Particular solutions in a convex quadrilateral

The vertices are A(0, 0), B(3, 0), C(7, 2) and D(3, 2), anticlockwise. Enclose the lowest eigenvalues of the continuum −∇² with hard walls.

Bounds are rounded outwards (lower ones down, upper ones up), and the relative error ε is rounded up.

In polar coordinates about a corner, with θ = 0 on the next side and continuous across the polygon, write [ν] = J_ν(2.13r) sin νθ. If ν is a multiple of 180°/angle, this vanishes on both adjacent sides. The sum u of the terms below solves −∇²u = 2.13²u exactly, and is fitted to be small on the walls. Every fit starts from an accurate finite-element estimate of the level.

corner | angle | terms | r, θ at (3.2, 1) | value there
A | 33.69° | −0.07[5.343] | 3.353, 17.4° | −0.025
B | 153.43° | 0.61[1.173] + 0.26[2.346] + 0.14[3.519] − 0.02[4.693] + 0.13[5.866] + 0.05[7.039] | 1.020, 52.1° | 0.362
C | 26.57° | −0.12[6.776] | 3.929, 14.7° | −0.040
D | 146.31° | 1.29[1.230] + 0.19[2.461] + 0.35[3.691] − 0.15[4.921] + 0.12[6.151] + 0.35[7.382] | 1.020, 67.6° | 0.698

side | u at its midpoint, corner by corner | proved bound on its size along the side
AB | 0.020 − 0.038 = −0.018 | 0.037
BC | 0.016 − 0.024 = −0.008 | 0.037
CD | 0.014 − 0.030 = −0.016 | 0.024
DA | −0.038 + 0.022 = −0.016 | 0.024

On the disc of radius 0.8 about (3.2, 1), the angular mean of u is 0.995 J₀(2.13r), whose square integrates to 0.995²π×0.8²(J₀² + J₁²), with J₀ = 0.396 and J₁ = 0.578 at the rim. So ‖u‖ ≥ 0.988. Then ε = (wall maximum)√area/‖u‖ ≤ 0.037√7/0.988 ≤ 0.10, and Moler–Payne puts a level between 2.13²/(1 ± ε), in [4.12, 5.05]. It is λ₁, since finite elements prove λ₂ ≥ 7.41. Longer sums, with the wavenumber refitted, give:

terms | relative error ε | lower | upper | time
16 | 0.078 | 4.19 | 4.91 | 0.1 s
24 | 0.046 | 4.35 | 4.78 | 0.2 s
32 | 0.00030 | 4.5648 | 4.5677 | 0.3 s
40 | 9.4×10⁻⁵ | 4.56582 | 4.56669 | 0.3 s
48 | 4.1×10⁻⁵ | 4.56606 | 4.56644 | 0.4 s

With one corner left out and all 32 terms placed at the others, ε is 0.033 without D (ν = 1.230), 0.030 without A (ν = 5.343), 0.030 without B (ν = 1.173) and 0.0022 without C (ν = 6.776).

Higher levels are enclosed in the same way, and numbered by finite-element bounds on their neighbours.

level | the one before ≤ | the next ≥ | ε, 48 terms | enclosure
2 | 4.57 | 10.4 | 1.2×10⁻⁵ | 7.47588 to 7.47607
3 | 7.48 | 13.7 | 0.00021 | 10.5419 to 10.5464
4 | 10.6 | 15.0 | 0.016 | 13.69 to 14.15